Sum-rule bounds on the π polarizability of benzocyclobutadiene

Benzocyclobutadiene, C₈H₆, has the SMILES C1=Cc2ccccc12, whose order numbers its heavy atoms. It is held planar, with these (y, z) in Å and their images under y → −y: C1 (0.68, 2.12), C3 (−0.71, 0.60), C4 (−1.45, −0.55), C5 (−0.69, −1.77). Hydrogens lie on the outer bisectors, with C–H = 1.09 Å. Ĥ is the Coulomb Hamiltonian of 8 π electrons (46 more are frozen) in 8 orbitals: π₁² π₂² π₃² π₄² of Hartree–Fock (RHF) in cc-pVDZ, and the 4 virtual π combinations closest to the STO-3G space. Its rounded integrals define a finite-basis problem, not the continuum one. Energies are in Eh, with totals counted from E(RHF) = −306.358 Eh. The Fock levels are π₁ −0.528 (22% each on C3 and C8), π₂ −0.416 (23% each on C5 and C6), π₃ −0.342 (32% each on C4 and C7), π₄ −0.270, π₅ 0.174 (23% each on C1 and C2), π₆ 0.255 (30% each on C4 and C7), π₇ 0.319 (24% each on C5 and C6) and π₈ 0.495 (20% each on C3 and C8). Percentages are uncertified weights of orbitals on atoms and, below, of vectors in excitations i → a of the RHF determinant (only the largest are listed).

ψ is the lowest of 900 ¹A₁ states (in C₂v). An excited state n, at ω above it, has strength s = |⟨n|Z|ψ⟩|², where Z sums the electrons' coordinates. Bound α_zz = 2Σs/ω, and likewise α_yy, in atomic units, from the sums m_k = Σsωᵏ, which are expectation values in ψ, and a sharp floor under ω. Bounds are rounded outwards. Widths are taken from the printed bounds; other table entries, intermediate steps and diagnostics use unrounded values.

Z takes ψ into 899 excited ¹A₁ states, as 48% π₄ → π₆, 35% π₃ → π₅ and 4.1% π₃ → π₇. The lowest (35% π₃ → π₅) has ω ≥ Δ = 0.233. Both ψ and Δ come from an untimed diagonalization, and are then verified. The sums are m₀ = 5.38645, m₁ = 2.19487, m₂ = 0.919109 and m₃ = 0.405263. Putting every ω at Δ gives Unsöld's α_zz ≤ 2m₀/Δ = 10.773/0.233 ≈ 46.3. The mean is a₁ = m₁/m₀ = 0.40748, so by convexity α_zz ≥ 10.773/0.40748 ≈ 26.4. With the variance b₁² = m₂/m₀ − a₁² ≈ 0.00459, the worst case is a 2×2 matrix with elements a₁, b₁ and a* that has one level at Δ. That needs a* = 0.233 + 0.00459/(0.40748 − 0.233) ≈ 0.2593, so α_zz ≤ 10.773/(0.40748 − 0.00459/0.2593) ≈ 27.7. From m₃ the true element is a₂ ≈ 0.8352, and 10.773/(0.40748 − 0.00459/0.8352) ≈ 26.79 is a lower bound again. In general the sums through m_2k fix k Lanczos steps, and α_zz = 2m₀/(a₁ − b₁²/(a₂ − b₂²/…)). As the derivatives of 1/ω alternate in sign, this is too low when cut off after a_k (Gauss), and too high when closed by the a* that puts a pole at Δ (Radau):
k | a_k | b_k | a* | α_zz ≥ | ≤ | width/middle
1 | 0.4075 | 0.06777 | 0.2593 | 26.4 | 27.7 | 4.8%
2 | 0.8352 | 0.2655 | 0.3554 | 26.79 | 26.92 | 0.48%
3 | 0.9767 | 0.4318 | 0.5331 | 26.834 | 26.857 | 0.086%
4 | 1.089 | 0.4936 | 0.6711 | 26.8425 | 26.8484 | 0.022%

The 4 steps take 1 ms. At k = 2, Gauss puts the rounded strengths 5.261 at 0.397 and 0.126 at 0.846, and Radau 0.139 at 0.233, 5.181 at 0.405 and 0.067 at 0.960. The uncertified spectrum's main lines are 0.196 at 0.357 (21% π₃ → π₇), 2.34 at 0.390 (22% π₄ → π₆) and 2.51 at 0.407 (21% π₄ → π₆). Radau's pole at Δ gives 4.4% of its bound, but the real level only 0.030% of α_zz. The upper side has 60% of the unrounded slack. The oscillator strengths sum to 2m₁ = 4.39, against 8 active electrons.

Y takes ψ into 864 excited ¹B₂ states, as 30% π₃ → π₆, 28% π₄ → π₇ and 27% π₂ → π₅. The lowest (87% π₄ → π₅) has ω ≥ Δ = 0.260. Here m₀ = 6.194, so α_yy ≤ 12.39/0.260 ≈ 47.7, and then:
k | a_k | b_k | a* | α_yy ≥ | ≤ | width/middle
1 | 0.4688 | 0.05937 | 0.2769 | 26.42 | 27.17 | 2.8%
2 | 0.8679 | 0.2486 | 0.3645 | 26.654 | 26.712 | 0.22%
3 | 1.045 | 0.4280 | 0.5291 | 26.6718 | 26.6813 | 0.036%

By each table's last row, the difference α_zz − α_yy lies in [0.1612, 0.1766], and its sign is settled at k = 2. At a frequency ν < 0.233, 2/ω becomes 1/(ω − ν) + 1/(ω + ν). At k = 4, the ν² coefficient of α_zz lies in [170.78, 171.68], and α_zz(ν) in:
ν | k = 1 | k = 2 | k = 4
0.07 | [27.2, 28.9] | [27.65, 27.83] | [27.706, 27.719]
0.14 | [29.9, 33.6] | [30.57, 31.07] | [30.677, 30.730]
0.21 | [35.9, 60.5] | [37.1, 41.5] | [37.40, 38.17]